Weighted Anderson clusters for a spin-(½, ½, ½, 1) Heisenberg strip with four sites, one triangle, one square and one pendant spin per cell

Each cell n ∈ ℤ has spins aₙ, bₙ, cₙ and dₙ of lengths ½, ½, ½ and 1 (ħ = 1), and

H = Σₙ [aₙ·bₙ + 0.5 (aₙ·cₙ + bₙ·cₙ + cₙ·dₙ) + bₙ·bₙ₊₁ + cₙ·aₙ₊₁].

Bound the ground-state energy per cell, e, by sharing each coupling among its copies in a finite cluster, equally and then optimally.

Gaps come from the printed, rounded bounds.

If the translates of K add up to H, then e is at least K's lowest level. All bounds are verified and rounded outwards. On the consecutive sites b₁, c₁, d₁, a₂, b₂, c₂ (written b₁…c₂), equal shares give

K = a₂·b₂ + (1/2) (a₂·c₂ + c₁·d₁) + (1/4) (b₁·c₁ + b₂·c₂) + b₁·b₂ + c₁·a₂.

The sectors of K begin at −1.983 for total spin ½ (9 multiplets), −1.819 for 3/2 (10), −0.743 for 5/2 (5) and 1.25 for 7/2 (1). So e ≥ −1.983.

The lowest multiplet has ⟨b₁·c₁⟩ = −0.20 and ⟨b₂·c₂⟩ = 0.15. To first order, moving part of a positive coupling to a copy with a higher mean raises the level. Optimizing and rounding gives

K = a₂·b₂ + 0.5 a₂·c₂ − 0.25 b₁·c₁ + 0.75 b₂·c₂ + b₁·b₂ + 0.5 c₁·d₁ + c₁·a₂.

The sectors of K begin at −1.9032 for total spin ½, −1.830 for 3/2, −0.75 for 5/2 and 1.25 for 7/2. So e ≥ −1.904.

Matrix-product states of bond dimension χ give e ≤ −1.478 (χ = 2), −1.587 (χ = 4), −1.595 (χ = 8) and −1.597 (χ = 16 to 48). For 10 of the 21 clusters tried, picked by their results, the table has the lower bound with equal shares, that level's total spin, and the bound with optimized shares. A gap is the distance to −1.597 as a fraction of |e| ≈ 1.597.

cluster | spins | states | equal shares | total spin | gap | optimized | gap | time
a₁…b₂ | 6 | 96 | −1.828 | 3/2 | 14% | −1.822 | 14% | 0.02 s
a₁…c₂ | 7 | 192 | −1.842 | 1 | 15% | −1.819 | 14% | 0.05 s
c₁…b₃ | 8 | 576 | −1.849 | 2 | 16% | −1.816 | 14% | 0.08 s
b₁…b₃ | 9 | 1152 | −1.762 | 3/2 | 10% | −1.665 | 4.3% | 0.2 s
a₁…b₃ | 10 | 2304 | −1.710 | 2 | 7.1% | −1.647 | 3.1% | 0.3 s
b₁…c₃ | 10 | 2304 | −1.730 | 1 | 8.3% | −1.664 | 4.2% | 0.3 s
c₁…d₃ | 10 | 3456 | −1.876 | 5/2 | 17% | −1.804 | 13% | 0.4 s
d₁…a₄ | 10 | 3456 | −1.807 | degenerate | 13% | −1.794 | 12% | 0.2 s
a₁…c₃ | 11 | 4608 | −1.719 | 3/2 | 7.6% | −1.647 | 3.1% | 0.7 s
c₁…b₄ | 12 | 13824 | −1.688 | 5/2 | 5.7% | −1.645 | 3.0% | 2 s

So −1.645 ≤ e ≤ −1.597. The lower bound comes from the row c₁…b₄, whose shares are listed below. Optimized, b₁…b₃ already beats the −1.688 of twelve spins with equal shares. The cluster c₁…d₃, which cuts a₁·c₁, b₁·c₁, b₁·b₂ on the left and b₃·b₄, c₃·a₄ on the right, leaves an optimized gap of 0.207, which is 4.1 times the 0.050 of a₁…b₃, which cuts b₀·b₁, c₀·a₁ on the left and a₃·c₃, b₃·c₃, b₃·b₄ on the right. On a₁…b₃ optimizing gains 0.063. With the rest kept equal, reweighting aₙ·bₙ, bₙ·bₙ₊₁ and cₙ·aₙ₊₁ alone recovers 79% of the unrounded gain; aₙ·cₙ, bₙ·cₙ and cₙ·dₙ alone, 26% (separate gains need not add up).

On c₁…b₄, the rounded shares below, listed from left to right, prove e ≥ −1.645. At the optimum, some state of the lowest level gives all copies of a term one mean. The means are uncertified.

term | copies' means at equal shares | new shares | common mean at the optimum | trial state
aₙ·bₙ | −0.29, −0.12, −0.48 | 0.15, 0.76, 0.09 | −0.362 | −0.401
aₙ·cₙ | −0.12, −0.14 | 0.19, 0.31 | 0.064 | 0.082
bₙ·cₙ | −0.10, −0.18 | 0.17, 0.33 | −0.188 | −0.178
bₙ·bₙ₊₁ | −0.49, −0.40 | 0.52, 0.48 | −0.390 | −0.321
cₙ·dₙ | −0.71, −0.56, −0.72 | 0.02, 0.41, 0.07 | −0.659 | −0.696
cₙ·aₙ₊₁ | −0.48, −0.55, −0.39 | 0.05, 0.82, 0.13 | −0.501 | −0.480

With coupling J on aₙ·bₙ, bₙ·bₙ₊₁ and cₙ·aₙ₊₁, the cluster b₁…c₂ has these rounded best shares. The upper bounds use χ ≤ 16.

J | equal-share bound | shares of bₙ·cₙ | e ≥ | e ≤
0.25 | −1.093 | 0.15, 0.35 | −1.083 | −0.817
0.5 | −1.347 | 0, 0.5 | −1.312 | −1.028
1.5 | −2.701 | −0.25, 0.75 | −2.588 | −2.210
2 | −3.457 | −0.5, 1 | −3.318 | −2.840